Sturmian bounds for LiH₁₄¹⁶⁺ as a centred heptagonal prism

Nucleus 1 (charge 3) is at (0,0,0); nuclei 2–8 (charge 1) are at height z = 0.64, 0.92 from the z axis, at azimuths 0°, 360/7°, …, 2160/7°; nuclei 9–15 (charge 1) are at height z = −0.64, 0.92 from the z axis, at azimuths 0°, 360/7°, …, 2160/7°. They are held fixed. An electron in ℝ³, at distances r₁, …, r₁₅ from them, has H = −½Δ − 3/r₁ − 1/r₂ − … − 1/r₁₅ in atomic units. We enclose its ground energy E.

Bounds are rounded outwards (lower ones down, upper ones up), and the ratios Mv/v up for E's lower bound and down for its upper one. Gaps and percentages of −E come from the printed bounds.

The point group D₇h makes the sites within {2–15} equivalent. The table gives the distances Rᵢⱼ, the potential of the other charges Zⱼ, and ⟨H⟩ (rounded up) in each nucleus's own 1s orbital. Distances, overlaps and matrices are shown rounded, but used unrounded.
site | to 1 | to 2–15 | Σ Zⱼ/Rᵢⱼ | 1s energy
1 | – | 1.12 (×14) | 12.5 | −16.9
2 | 1.12 | 0.798 (×2), 1.28, 1.44 (×2), 1.51 (×2), 1.79 (×2), 1.93 (×2), 2.20 (×2) | 11.7 | −10.0
Site 1 gives E ≤ −16.9, and merging all 17 units of charge gives E ≥ −144.5.

In the inner product of −½Δ + k²/2, k/rᵢ = Σₙ Pᵢₙ/n, where Pᵢₙ projects on the n² Sturmians of shell n about site i (hydrogen orbitals, all with exponent k). So H ≥ −k²/2 exactly when K = Σ ZᵢPᵢₙ/n is at most k (Birman–Schwinger). Past shell N, replacing 1/n by 1/(N+1) raises K and gives a lower bound on E, while replacing it by 0 gives an upper bound. As Σₙ Pᵢₙ = 1, either leaves a finite matrix.

For N = 1, K ≤ 8.5 + ½Σ ZᵢPᵢ₁, and that sum's nonzero eigenvalues are those of Mᵢⱼ = S(Rᵢⱼ)Zⱼ, with the overlap S(R) = (1+kR)e^(−kR). For a positive v, the top one lies between the least and greatest (Mv)ᵢ/vᵢ (Collatz–Wielandt). At k = 10.1, S(0.798) = 0.0029 and the rest are under 0.0005. With v = 1 the greatest ratio is 3.003. So K ≤ 8.5 + 3.003/2 ≤ 10.1, and E ≥ −51.005.
For the upper bound, K ≥ Σ ZᵢPᵢ₁. At k = 3.3, S(0.798) = 0.261, S(1.12) = 0.116, S(1.28) = 0.076, S(1.44) = 0.050, S(1.51) = 0.041, S(1.79) = 0.019, S(1.93) = 0.013 and S(2.20) = 0.0057. Here are M, with its columns summed over equivalent sites, and a v:
M | 1 | 2–15 | v | Mv/v
1 | 3 | 1.629 | 5 | 3.325
2 | 0.349 | 1.854 | 1 | 3.599
So K reaches 3.325 ≥ 3.3, and E ≤ −5.445.

More shells, with k tuned, give these bounds in interval arithmetic. Only functions invariant under D₇h are needed, as the ground state is positive.
N | functions | tail 17/(N+1) | lower | upper | gap/(−E) | time
1 | 2 | 17/2 | −50.1 | −5.5 | 263% | 40 ms
2 | 6 | 17/3 | −29.4 | −8.3 | 125% | 40 ms
3 | 14 | 17/4 | −21.4 | −11.3 | 60% | 40 ms
4 | 26 | 17/5 | −18.3 | −14.0 | 25% | 40 ms
6 | 68 | 17/7 | −17.22 | −16.61 | 3.6% | 50 ms
8 | 141 | 17/9 | −17.07 | −16.81 | 1.5% | 90 ms
12 | 415 | 17/13 | −16.991 | −16.911 | 0.47% | 0.6 s
16 | 915 | 1 | −16.974 | −16.937 | 0.22% | 2.8 s
20 | 1711 | 17/21 | −16.967 | −16.946 | 0.12% | 9.4 s
From N = 12 to 20 the gap falls like N^−2.6. The upper bound passes site 1's −16.9 by N = 12. An uncertified Ritz calculation in 459 Gaussians gives −16.958.

A cut only misprices the weight beyond it. Here, uncertified, are the N = 20 trial state's weights ⟨Pᵢₙ⟩ in percent, the Gaussians' ⟨1/rᵢ⟩ = −∂E/∂Zᵢ, and the same derivative of the N = 2 lower bound.
site | n=1 | 2 | 3 | 4 | 5 | 6 | n>6 | ⟨1/rᵢ⟩ | at N=2
1 | 66.3 | 27.4 | 5.5 | 0.7 | 0.1 | <0.1 | <0.1 | 3.06 | 7.66
2 | 0.5 | 3.8 | 15.5 | 31.7 | 29.4 | 10.4 | 8.7 | 0.891 | 2.55
So ⟨−½Δ⟩ ≈ −16.96 + 3×3.06 + 14×0.891 ≈ 4.7. Cutting only some sites from 12 shells to 2 drops the lower bound from −17.00 to −29.40 for {2–15} (73% of −E) and −17.00 for {1} (the same to these digits).

Changing the charge of {1}, at N = 12:
charge | E
0.75 | [−11.9392, −11.9345]
1.5 | [−13.2687, −13.2602]
2.25 | [−14.914, −14.886]
3 | [−16.991, −16.911]
3.75 | [−19.60, −19.40]
4.5 | [−22.77, −22.39]
E is concave in it, with slope −⟨1/r₁⟩. So the chords from 3 to 2.25 and 3.75 prove 2.6 ≤ ⟨1/r₁⟩ ≤ 3.59.